Bottom of the lowest band, from local energies, in a hexagonal lattice with space group P6₃/mcm

A particle in the infinite continuum has H = −∇² + V, where

V = −1.5 C₁ − 1.5 C₂
C₁ = cos x + cos y + cos(x − y)
C₂ = [sin(2x − y) − sin(x − 2y) − sin(x + y)] sin z

The coordinates are the phases bᵢ·r of the cell's reciprocal basis, so ∇² = ∂x² + ∂x∂y + ∂y² + 0.5∂z², with energies in units of ħ²b₁²/2m. Reciprocal vectors G = (h, j, l) have integer entries, and |G|² = h² + hj + j² + 0.5l². Bound the least energy E₀, which is measured from V's mean.

Bounds are rounded outwards (lower ones down, upper ones up). Percentages come from the printed numbers.

Term by term V ≥ −(1.5×3 + 1.5×3) = −9, and subdividing the cell proves V ≥ v = −4.51. To improve on E₀ ≥ −4.51, write H = (∇ + ∇S)†·(∇ + ∇S) + ε, with S real and periodic. Here ε = V + ∇²S − |∇S|² is the local energy of exp(−S). The first term is nonnegative and annihilates exp(−S), so min ε ≤ E₀ ≤ max ε (Barta).

Build S from C₁ and C₂. Each symmetrized wave C below has −∇²C = tC, so its coefficient in ∇Cᵢ·∇Cⱼ is that in CᵢCⱼ times (tᵢ + tⱼ − t)/2.

wave | t | size at most
C₁ | 1 | 3
C₂ | 3.5 | 3
C₃ = cos 2z | 2 | 1
C₄ = cos(2x − y) + cos(x − 2y) + cos(x + y) | 3 | 3
C₅ = cos 2x + cos 2y + cos(2x − 2y) | 4 | 3
C₆ = [cos(2x − y) + cos(x − 2y) + cos(x + y)] cos 2z | 5 | 3
C₇ = [sin(3x − 2y) + sin(3x − y) − sin(2x − 3y) − sin(2x + y) − sin(x − 3y) − sin(x + 2y)] sin z | 7.5 | 6
C₈ = cos 3x + cos 3y + cos(3x − 3y) | 9 | 3
C₉ = [cos 3x + cos 3y + cos(3x − 3y)] cos 2z | 11 | 3
C₁₀ = cos(4x − 2y) + cos(2x − 4y) + cos(2x + 2y) | 12 | 3
C₁₁ = [cos(4x − 2y) + cos(2x − 4y) + cos(2x + 2y)] cos 2z | 14 | 3

C₁² = 3/2 + C₁ + C₄ + (1/2) C₅, so |∇C₁|² = 3/2 + (1/2) C₁ − (1/2) C₄ − (1/2) C₅
C₁C₂ = (1/2) C₇, so ∇C₁·∇C₂ = −(3/4) C₇
C₂² = 3/4 − (3/4) C₃ − (1/2) C₄ + (1/2) C₆ + (1/2) C₈ − (1/2) C₉ − (1/4) C₁₀ + (1/4) C₁₁, so |∇C₂|² = 21/8 − (15/8) C₃ − C₄ + (1/2) C₆ − (1/2) C₈ + C₉ + (5/8) C₁₀ − (7/8) C₁₁

For S = s₁C₁ + s₂C₂, ε has mean −1.5 s₁² − 2.625 s₂², and its terms include C₁ times −1.5 − s₁ − 0.5 s₁² and C₂ times −1.5 − 3.5 s₂.

The coefficients −1.5 and −3/7 would make ∇²S cancel V. Tuned for a term-by-term estimate, S = −0.039 C₁ − 0.28 C₂ gives
ε = −0.2080815 − 1.4617605 C₁ − 0.52 C₂ + 0.147 C₃ + 0.0791605 C₄ + 0.0007605 C₅ − 0.0392 C₆ + 0.01638 C₇ + 0.0392 C₈ − 0.0784 C₉ − 0.049 C₁₀ + 0.0686 C₁₁.
The waves add up to at most 7.254 in size, so E₀ ≥ −7.47, which is no better than v.

Tuned for the true minimum, S = −0.57 C₁ − 0.21 C₂ gives
ε = −0.6031125 − 1.09245 C₁ − 0.765 C₂ + 0.0826875 C₃ + 0.20655 C₄ + 0.16245 C₅ − 0.02205 C₆ + 0.17955 C₇ + 0.02205 C₈ − 0.0441 C₉ − 0.0275625 C₁₀ + 0.0385875 C₁₁.
At (0, π/2, 3π/2), ε ≈ −2.85, and subdivision proves −2.86 ≤ ε ≤ 2.2 everywhere.

Since min ε is concave in S, it can be maximized numerically, and then proved by subdivision. The listed waves join S in order of their terms' sizes in the last ε above. The shortfall is measured from the upper end of −2.5918 ≤ E₀ ≤ −2.5917, which Ritz's method and a Schur complement give in 688 fully symmetric functions (the ground state is positive, so it has that symmetry).

waves in S | rounded coefficients of C₁, C₂ | E₀ ≥ | relative shortfall | time
C₁ and C₂ | −0.58, −0.21 | −2.851 | 10% | 1.1 s
+ C₄, C₇ | −0.67, −0.24 | −2.780 | 7.3% | 0.6 s
+ C₅, C₉, C₁₁ | −0.77, −0.27 | −2.713 | 4.7% | 0.6 s
+ C₃, C₆, C₈, C₁₀ | −0.81, −0.28 | −2.640 | 1.9% | 0.7 s

Add one wave to C₁ and C₂ and optimize again, for six of the nine others. C₃ with a rounded coefficient of 0.029 gives E₀ ≥ −2.803 (removing 19% of the shortfall), C₄ with 0.039 gives −2.815 (14%), C₅ with 0.011 gives −2.843 (3.1%), C₇ with 0.0046 gives −2.822 (11%) and C₁₁ with −0.0015 gives −2.829 (8.5%). C₉ removes little or nothing.

Second-order perturbation theory gives −1.5²×(3/2)/1 − 1.5²×(3/4)/3.5 ≈ −3.857, which is provably too low, by about 49% of |E₀|.